Quantum Max Cut on a graph with 12 vertices and 22 edges

On 12 qubits, hᵢⱼ = (1 − SWAPᵢⱼ)/2 projects on a singlet. Bound the top eigenvalue λ of Σ hᵢⱼ over the 22 edges 1–2, 1–4, 1–7, 2–3, 2–7, 2–12, 3–4, 3–5, 4–5, 4–10, 5–6, 5–8, 6–7, 6–10, 6–11, 7–8, 8–9, 8–12, 9–10, 9–12, 10–11, 11–12.

Bounds are rounded outwards (lower ones down, upper ones up). Percentages come from the printed bounds, and the share of λ that the matching achieves is rounded down.

Any state's score bounds λ from below. A maximum cut, {1,3,6,8,10,12} | {2,4,5,7,9,11}, misses 2–7, 4–5, 6–10, 8–12, and scores 18/2 as a product state. Singlets on the matching 1–7, 2–12, 3–5, 4–10, 6–11, 8–9 leave 1/4 on the other edges, and score 6 + 16/4 = 10.

From above, a star of d edges has Σh ≤ (d+1)/2, so the positive parts of 2⟨h⟩ − 1 form a fractional matching. Its dual, yᵢ + yⱼ ≥ 1 with y = 1/2 on every vertex, gives λ ≤ (22 + 6)/2 = 14.

Squares of Hermitian operators are nonnegative, and expand by h² = h and {hᵢⱼ, hᵢₖ} = (hᵢⱼ + hᵢₖ − hⱼₖ)/2. Images are under the 4 symmetries generated by (1 3)(2 4)(5 7)(6 8)(9 11)(10 12) and (1 9)(2 12)(3 11)(4 10)(5 6)(7 8).
  (10 − 4h₁,₂ − 6h₁,₄ − 5h₁,₇)² = 100 − 42h₁,₂ − 57h₁,₄ − 50h₁,₇ − 12h₂,₄ − 10h₂,₇ − 15h₄,₇, weight 3, 4 images
  (8 − 3(h₁,₂ + h₂,₁₂) − 5h₂,₃ − 2h₂,₇)² = 64 − 24(h₁,₂ + h₂,₁₂) − 35h₂,₃ − 17h₂,₇ − 7.5(h₁,₃ + h₃,₁₂) − 3(h₁,₇ + h₇,₁₂) − 4.5h₁,₁₂ − 5h₃,₇, weight 13, 4 images
  (9 − 4(h₁,₇ + h₆,₇ + h₇,₈) − 3h₂,₇)² = 81 − 34(h₁,₇ + h₆,₇ + h₇,₈) − 27h₂,₇ − 6(h₁,₂ + h₂,₆ + h₂,₈) − 8(h₁,₆ + h₁,₈ + h₆,₈), weight 9, 4 images
  (3 − 2(h₁,₂ + h₁,₇ + h₂,₇))² = 9 − 6(h₁,₂ + h₁,₇ + h₂,₇), weight 22, 4 images
The weighted sum is ≥ 0, with constant 4×3×100 + 4×13×64 + 4×9×81 + 4×22×9 = 8236. Dropping non-edges, each coefficient of −h should reach 626:
  1–2, 3–4, 9–12, 10–11: 3×42 + 13×24 + 9×6 + 22×6 = 624, short by 2 each
  1–4, 2–3, 9–10, 11–12: 3×57 + 13×35 = 626
  1–7, 3–5, 6–11, 8–9: 3×50 + 13×3 + 9×34 + 22×6 = 627
  2–7, 4–5, 6–10, 8–12: 3×10 + 13×17 + 9×27 + 22×6 = 626
  2–12, 4–10: 2×13×24 = 624, short by 2 each
  5–6, 7–8: 2×9×34 = 612, short by 14 each
  5–8, 6–7: 2×9×34 = 612, short by 14 each
Since h ≤ 1, λ ≤ (8236 + 68)/626 < 13.2652.

Diagonalization certifies 11.91329 ≤ λ ≤ 11.91330. Measured from the lower end, the stars are 18% off and these squares 11%. At level k of a hierarchy, a semidefinite program finds the best sum of squares of degree-k polynomials in Paulis or swaps:
  Pauli level 1 (21 moments): λ ≤ 16.7501, 41% off
  swap level 1 (426 moments, 0.1 s): λ ≤ 12.2618, 2.9% off
  Pauli level 2 (426 moments, 0.4 s): λ ≤ 12.0557, 1.2% off
  swap level 1 plus products of two edges (2456 moments, 14 s): λ ≤ 11.91330, <0.001% off

Uncertified ⟨h⟩ at swap level 1 (in brackets, the top eigenstate), for one edge of each symmetry class: 0.57 (0.64) on 1–2, 0.71 (0.70) on 1–4, 0.51 (0.38) on 1–7, 0.33 (0.25) on 2–7, 0.59 (0.58) on 2–12, 0.67 (0.74) on 5–6, 0.64 (0.70) on 5–8.

Total spin 6 scores 0. For each lower total spin S, the top eigenvalue, and its bound from swap level 1 with ⟨hS²⟩ = S(S+1)⟨h⟩ imposed:
  S = 5, irrep [11,1], dimension 12 − 1 = 11: x/2 ≈ 3.323, where x² − 8x + 9 = 0; bound 3.430
  S = 4, irrep [10,2], dimension 66 − 12 = 54: 6.289; bound 6.582
  S = 3, irrep [9,3], dimension 220 − 66 = 154: 8.676; bound 9.033
  S = 2, irrep [8,4], dimension 495 − 220 = 275: 10.346; bound 10.742
  S = 1, irrep [7,5], dimension 792 − 495 = 297: 11.426; bound 11.811
  S = 0, irrep [6,6], dimension 924 − 792 = 132: 11.913; bound 12.260
Only S = 0 has a bound reaching λ.

By the printed squares alone, the matching achieves 10/13.2652 ≥ 75.3% of λ.